Anisotropic Rabi model: bounds on ⟨a†a⟩

A doublet (σz = ±1, σ₊ = σ₋† = |↑⟩⟨↓|) couples to an untruncated oscillator a. In units of a's quantum,
H = a†a + 0.1σz + 0.2(aσ₊ + a†σ₋) + (a†σ₊ + aσ₋).
Enclose ⟨a†a⟩ in the lowest of the states that H connects to |0,↓⟩ (no quanta).

Bounds are rounded outwards (lower ones down, upper ones up), and pivots are rounded down. Widths come from the printed numbers.

aσ₊ annihilates |0,↓⟩, and a†σ₊ and a†σ₋ alternately generate |0,↓⟩, |1,↑⟩, |2,↓⟩, |3,↑⟩, |4,↓⟩, …. In this chain d(n) = ⟨n|H|n⟩ and β(n) = ⟨n−1|H|n⟩², counting sites from 0.
|2j,↓⟩: d(2j) = 2j − 0.1, β(2j) = 0.04(2j).
|2j+1,↑⟩: d(2j+1) = (2j+1) + 0.1 = 2j + 1.1, β(2j+1) = 2j+1.
Thus d = −0.1, 1.1, 1.9, 3.1, 3.9, 5.1, 5.9, 7.1, … and β = 0, 1, 0.08, 3, 0.16, 5, 0.24, 7, ….

The lowest state is a trial state for H + εa†a, whose lowest level therefore obeys E(ε) ≤ E(0) + ε⟨a†a⟩. So E(0) is needed from above, and E(±ε) from below. The state ψ = (100, −58, 9, −4) has Σψ² = 13461 and Σdψ² = −1000 + 3700.4 + 153.9 + 49.6 = 2903.9, and the links subtract 2(5800√1 + 522√0.08 + 36√3) ≥ 12019.9, so ⟨H⟩ ≤ (2903.9 − 12019.9)/13461 ≤ −0.6772. Its own value of a†a, (3364 + 162 + 48)/13461 ≈ 0.266, is no bound.

For ε = 0.05, d(2j) = 2.1j − 0.1 and d(2j+1) = 2.1j + 1.15. For any weight q > 0, a link can lower the energy by at most qψ(n)² + (β/q)ψ(n−1)², by a completed square. So H ≥ diag R, with R(n) = d(n) − q(n) − β(n+1)/q(n+1) and q(0) = 0. The weights q(2j) = 0.64(2j) and q(2j+1) = 0.8(2j+1) give
R(2j) = 2.1j − 0.1 − 0.64(2j) − 1.25 = 0.82j − 1.35,
R(2j+1) = 2.1j + 1.15 − 0.8(2j+1) − 0.0625 = 0.5j + 0.2875.
Beyond site 3, R(n) ≥ R(4) = 0.29 ≥ x = −0.6645, so there the pivots of H − x, eliminated inwards by p(n) = d(n) − x − β(n+1)/p(n+1), are at least q(n). From q(4) = 2.56, rounding down:
p(3): 3.9145 − 0.16/2.56 → 3.852
p(2): 2.6645 − 3/3.852 → 1.8856
p(1): 1.8145 − 0.08/1.8856 → 1.772
p(0): 0.5645 − 1/1.772 → 0.0001
All are positive, so E(0.05) ≥ −0.6645.

For ε = −0.05, d(2j) = 1.9j − 0.1 and d(2j+1) = 1.9j + 1.05. The same q gives R(2j) = 0.62j − 1.35 and R(2j+1) = 0.3j + 0.1875. Beyond site 3, R(n) ≥ R(4) = −0.11 ≥ x = −0.691, and from q(4) = 2.56:
p(3): 3.641 − 0.16/2.56 → 3.5785
p(2): 2.491 − 3/3.5785 → 1.6526
p(1): 1.741 − 0.08/1.6526 → 1.6925
p(0): 0.591 − 1/1.6925 → 0.0001
So E(−0.05) ≥ −0.691.

Hence ⟨a†a⟩ ≥ (−0.6645 + 0.6772)/0.05 = 0.254 and ⟨a†a⟩ ≤ (−0.6772 + 0.691)/0.05 = 0.276. With more digits in the energies, and ⟨a†a⟩ ≈ 0.265 as the scale:
last site kept | ε | lower | upper | width/⟨a†a⟩
1 | ±0.1 | 0.08 | 1.64 | 5.9
1 | ±0.01 | −1.30 | 1.81 | 12
1 | ±0.001 | −15.3 | 15.8 | 117
3 | ±0.1 | 0.253 | 0.278 | 0.094
3 | ±0.01 | 0.255 | 0.275 | 0.075
3 | ±0.001 | 0.18 | 0.35 | 0.64
7 | ±0.1 | 0.254 | 0.277 | 0.087
7 | ±0.01 | 0.2636 | 0.2660 | 0.0091
7 | ±0.001 | 0.26469 | 0.26492 | 8.7e-4

The curvature −E″(0) ≈ 0.23 adds about 0.23|ε| to the width at small ε, while errors in the energies are divided by |ε|. From the row with last site 7 and ε = ±0.001, 0.26469 ≤ ⟨a†a⟩ ≤ 0.26492.